A sum of squares for the cluster model in a field on two triangles that share a side

Each site has a spin ½ with Pauli matrices X, Y, Z, and a string is a product of these. Enclose the lowest eigenvalue E₀ of
  (a) H = −X₁Z₂Z₃ − Z₁X₂Z₃Z₄ − Z₁Z₂X₃Z₄ − Z₂Z₃X₄ − X₁ − X₂ − X₃ − X₄
  (b) H = −4X₁Z₂Z₃ − 2Z₁X₂Z₃Z₄ − 2Z₁Z₂X₃Z₄ − 4Z₂Z₃X₄ − X₁ − 2X₂ − 2X₃ − X₄

Bounds are rounded outwards (lower ones down, upper ones up). Unless stated otherwise, percentages come from the rounded numbers as printed.

(a) Giving each term its own lowest eigenvalue, E₀ ≥ −8. The aim is to write the energy as a constant plus squares A†A, whose means cannot be negative. H is unchanged by the site permutations (1 4) and (2 3). Average the ground state over the group that these generate, and write ≃ between operators that then have equal means. Then H ≃ −2X₁Z₂Z₃ − 2Z₁Z₂X₃Z₄ − 2X₁ − 2X₂. In A†A, two strings with real coefficients leave a cross term only if they commute, and a relative factor i reverses that. Take
  A₁ = 6 − 5Z₂Z₃X₄ − 5X₄ + 2iY₂Z₃X₄ + 2iZ₂Y₃X₄ + 2X₁X₄ − 2iZ₁Z₂X₃Y₄ − 2iZ₁X₂Z₃Y₄
    A₁†A₁ = 106 − 60Z₂Z₃X₄ − 60X₄ + 24X₁X₄ + 50Z₂Z₃ − 20X₂ − 20X₃ − 20X₁Z₂Z₃ − 20X₁ − 20Z₁Z₂X₃Z₄ − 20Z₁X₂Z₃Z₄ + 8X₂X₃ − 8Z₁Z₂Z₄ − 8Z₁Z₃Z₄ + 8Y₂Y₃ ≃ 106 − 80X₁Z₂Z₃ − 80X₁ + 24X₁X₄ + 50Z₂Z₃ − 40X₂ − 40Z₁Z₂X₃Z₄ + 8X₂X₃ − 16Z₁Z₂Z₄ + 8Y₂Y₃
  A₂ = 5Z₂ − 5Z₃ − 2iY₂ + 2iY₃ − 2iZ₁Y₂Z₃Z₄ + 2iZ₁Z₂Y₃Z₄
    A₂†A₂ = 66 − 50Z₂Z₃ − 20X₂ − 20Z₁X₂Z₃Z₄ − 20X₃ − 20Z₁Z₂X₃Z₄ − 8Y₂Y₃ + 8Z₁Z₃Z₄ + 8Z₁Z₂Z₄ − 8X₂X₃ ≃ 66 − 50Z₂Z₃ − 40X₂ − 40Z₁Z₂X₃Z₄ − 8Y₂Y₃ + 16Z₁Z₂Z₄ − 8X₂X₃
Let W = A₁†A₁ + A₂†A₂, and compare it with the energy term by term:
operator | coefficient in W | in 40H
X₁Z₂Z₃ | −80 | −80
Z₁Z₂X₃Z₄ | −40 − 40 = −80 | −80
X₁ | −80 | −80
X₂ | −40 − 40 = −80 | −80
X₁X₄ | 24 | 0
Z₂Z₃ | 50 − 50 = 0 | 0
X₂X₃ | 8 − 8 = 0 | 0
Z₁Z₂Z₄ | −16 + 16 = 0 | 0
Y₂Y₃ | 8 − 8 = 0 | 0
1 | 106 + 66 = 172 | 0
So 40H ≃ W − 172 − 24X₁X₄. As ⟨W⟩ ≥ 0 and no string's mean exceeds 1 in size, E₀ ≥ (−172 − 24)/40 = −49/10 = −4.9.

For an upper bound, start from the state with X₁Z₂Z₃ = Z₂Z₃X₄ = Z₁Z₂X₃Z₄ = Z₁X₂Z₃Z₄ = 1. With c = cos θ and s = sin θ, U = exp(iθG/2) has U†PU = cP + i·sPG if P anticommutes with G. Apply U in turn for
  G = Z₁X₂Z₃Y₄, c₁ = 21/29, s₁ = −20/29
  G = Z₁X₂Y₃Z₄, c₂ = 40/41, s₂ = −9/41
Only products of the fixed strings have nonzero means in the starting state, so ⟨X₁Z₂Z₃⟩ = ⟨Z₂Z₃X₄⟩ = c₂ = 40/41, ⟨Z₁X₂Z₃Z₄⟩ = c₁c₂ = 840/1189, ⟨Z₁Z₂X₃Z₄⟩ = c₁ = 21/29, ⟨X₁⟩ = ⟨X₄⟩ = −s₁c₂ = 800/1189, ⟨X₂⟩ = 0, ⟨X₃⟩ = −c₁s₂ = 189/1189. This gives ⟨H⟩ = −40/41 − 840/1189 − 21/29 − 40/41 − 800/1189 − 189/1189 − 800/1189 = −5810/1189 ≤ −4.8864.

Hence −4.9 ≤ E₀ ≤ −4.8864, a gap of 0.28% of the trial energy's depth below the spectrum's mean (at 0). Numerically (uncertified) E₀ ≈ −4.8990, so the upper bound has 93% of the slack. Of the unrounded lower bound's slack in the ground state, in shares rounded to add up, the squares in turn hold 83%, 17%, and the leftover terms 0%.

(b) Term by term, E₀ ≥ −18. Average as before. Then H ≃ −8X₁Z₂Z₃ − 4Z₁Z₂X₃Z₄ − 2X₁ − 4X₂. Take
  A₁ = 5 − 2Z₁X₂Z₃Z₄ − 4X₄ + Y₂Y₃ − 2iZ₁Z₂X₃Y₄ − Z₁Z₂Z₄ − 2Z₁Y₂Y₄
    A₁†A₁ = 55 − 20Z₁X₂Z₃Z₄ − 40X₄ + 10Y₂Y₃ − 10Z₁Z₂Z₄ − 20Z₁Y₂Y₄ − 20Z₁Z₂X₃Z₄ + 8Z₂Z₃X₄ − 4Z₁Y₃Y₄ + 4X₃X₄ − 8X₂X₃ − 4X₂X₄ ≃ 55 − 40Z₁Z₂X₃Z₄ − 40X₁ + 10Y₂Y₃ − 10Z₁Z₂Z₄ − 24Y₁Y₂Z₄ + 8X₁Z₂Z₃ − 8X₂X₃
  A₂ = 5 − 4X₁Z₂Z₃ − Z₁Z₂X₃Z₄ − X₂ − X₃
    A₂² = 44 − 40X₁Z₂Z₃ − 10Z₁Z₂X₃Z₄ − 10X₂ − 10X₃ + 8Y₁Y₃Z₄ + 2Z₁Z₂Z₄ + 2X₂X₃ ≃ 44 − 40X₁Z₂Z₃ − 10Z₁Z₂X₃Z₄ − 20X₂ + 8Y₁Y₂Z₄ + 2Z₁Z₂Z₄ + 2X₂X₃
Let W = A₁†A₁ + 4A₂²:
operator | in W | in 20H
X₁Z₂Z₃ | 8 + 4·(−40) = −152 | −160
Z₁Z₂X₃Z₄ | −40 + 4·(−10) = −80 | −80
X₁ | −40 | −40
X₂ | 4·(−20) = −80 | −80
Y₂Y₃ | 10 | 0
Z₁Z₂Z₄ | −10 + 4·2 = −2 | 0
Y₁Y₂Z₄ | −24 + 4·8 = 8 | 0
X₂X₃ | −8 + 4·2 = 0 | 0
1 | 55 + 4·44 = 231 | 0
So 20H ≃ W − 231 − 8X₁Z₂Z₃ − 10Y₂Y₃ + 2Z₁Z₂Z₄ − 8Y₁Y₂Z₄. Thus E₀ ≥ (−231 − 8 − 10 − 2 − 8)/20 = −12.95.

For an upper bound, start from the state with X₁Z₂Z₃ = Z₂Z₃X₄ = Z₁Z₂X₃Z₄ = Z₁X₂Z₃Z₄ = 1. Apply U in turn for
  G = Z₁X₂Z₃Y₄, c₁ = 15/17, s₁ = −8/17
  G = Z₁X₂Y₃Z₄, c₂ = 40/41, s₂ = −9/41
Then ⟨X₁Z₂Z₃⟩ = ⟨Z₂Z₃X₄⟩ = c₂ = 40/41, ⟨Z₁X₂Z₃Z₄⟩ = c₁c₂ = 600/697, ⟨Z₁Z₂X₃Z₄⟩ = c₁ = 15/17, ⟨X₁⟩ = ⟨X₄⟩ = −s₁c₂ = 320/697, ⟨X₂⟩ = 0, ⟨X₃⟩ = −c₁s₂ = 135/697. This gives ⟨H⟩ = −4·(40/41) − 2·(600/697) − 2·(15/17) − 4·(40/41) − 320/697 − 2·(135/697) − 320/697 = −8780/697 ≤ −12.5968.

Hence −12.95 ≤ E₀ ≤ −12.5968, a gap of 2.8% of the trial energy's depth below the spectrum's mean (at 0). Numerically E₀ ≈ −12.6787, so the lower bound has 77% of the slack. The squares hold 12%, 26%, and the leftover terms 62%.